Temple and Schur bounds for Ni₂Cu₂ as an open chain of 4

Sites 1, 4 are Ni²⁺ (s = 1); sites 2, 3 are Cu²⁺ (s = 1/2). H = Σ J Sᵢ·Sⱼ over 3 bonds (model values, cm⁻¹):
J = 40 on 1–2
J = 30 on 3–4
J = 8 on 2–3
Bound E(S), the lowest energy of total spin S, and find the ground state's spin.

Bounds are rounded outwards (lower ones down, upper ones up), and the squared elements w and the terms of Schur's sum are rounded up. Errors and differences come from the printed numbers.

With S(…) summing spins, H is H₀ = 40 S₁·S₂ + 30 S₃·S₄ plus V = 8 S₂·S₃. If S(1,2) and S(3,4) have spins a and b, H₀ has Kambe's levels ε = 20 a(a+1) + 15 b(b+1) − 96.25. Also 8 S₂·S₃ ≥ −8×(1/2)×(1/2 + 1) = −6.

By Weyl, a sector's nth level is at least its nth ε − 6; ρ is this bound for n = 2. Its first Kambe state has ⟨H⟩ = η ≥ E, where each bond of V adds J × projection factors × the dot product of the groups it joins. V's squared elements w to other states follow from 6j symbols, and only nonzero ones are listed. Temple gives E ≥ η − Σw/(ρ − η) if η < ρ. The Schur complement gives E ≥ L if L < ρ and Σ w/(ε − 6 − L) ≤ η − L.

S = 1, 4 multiplets: (a, b) = (1/2, 1/2) at ε = −70, (1/2, 3/2) at −25, (3/2, 1/2) at −10, (3/2, 3/2) at 35.
  η = −70 + 8×(−1/3)×(−1/3)×(1/4) = −628/9, between −69.77778 and −69.77777, and ρ = −31.
  To (1/2, 3/2) at −25: w = 8²×2/81 < 1.5803
  To (3/2, 1/2) at −10: w = 8²×2/81 < 1.5803
  To (3/2, 3/2) at 35: w = 8²×10/81 < 7.9013
  Temple: E ≥ −69.77778 − 11.0619/38.77777 ≥ −70.064.
  Schur: L = −69.9276 works, as 1.5803/38.9276 + 1.5803/53.9276 + 7.9013/98.9276 ≤ 0.0406 + 0.02931 + 0.07987 = 0.14978 ≤ 0.14982.

S = 0, 2 multiplets: (a, b) = (1/2, 1/2) at ε = −70, (3/2, 3/2) at 35.
  η = −70 + 8×(−1/3)×(−1/3)×(−3/4) = −212/3, between −70.6667 and −70.6666, and ρ = 29.
  To (3/2, 3/2) at 35: w = 8²×2/9 < 14.23
  Temple: E ≥ −70.6667 − 14.23/99.6666 ≥ −70.810.
  Schur: L = −70.81 works, as 14.23/99.81 ≤ 0.1426 ≤ 0.1433.

Diagonalization certifies −69.9217 ≤ E(1) ≤ −69.9216. Errors from that upper end, relative to η − E ≈ −69.77777 + 69.9216 = 0.14383, with Schur and Ritz keeping the lowest Kambe states exactly:
  Weyl: ≥ −76 (4226%)
  Temple: ≥ −70.064 (99.0%)
  1 state: ≥ −69.9276 (4.2%), ≤ −69.77777 (100%)
  2 states: ≥ −69.9257 (2.9%), ≤ −69.812 (76%)
  3 states: ≥ −69.9247 (2.2%), ≤ −69.839 (57%)
With the true second level, about −23.975, in place of ρ, Temple's formula would give −69.77777 − 11.0619/45.80277 ≈ −70.019, an error of 68%.

For other spins Weyl gives E(2) ≥ −31 from (1/2, 3/2), E(3) ≥ 29 from (3/2, 3/2). So S = 0 is lowest, by between −69.9217 + 70.6666 = 0.7449 and −69.9216 + 70.81 = 0.8884 cm⁻¹.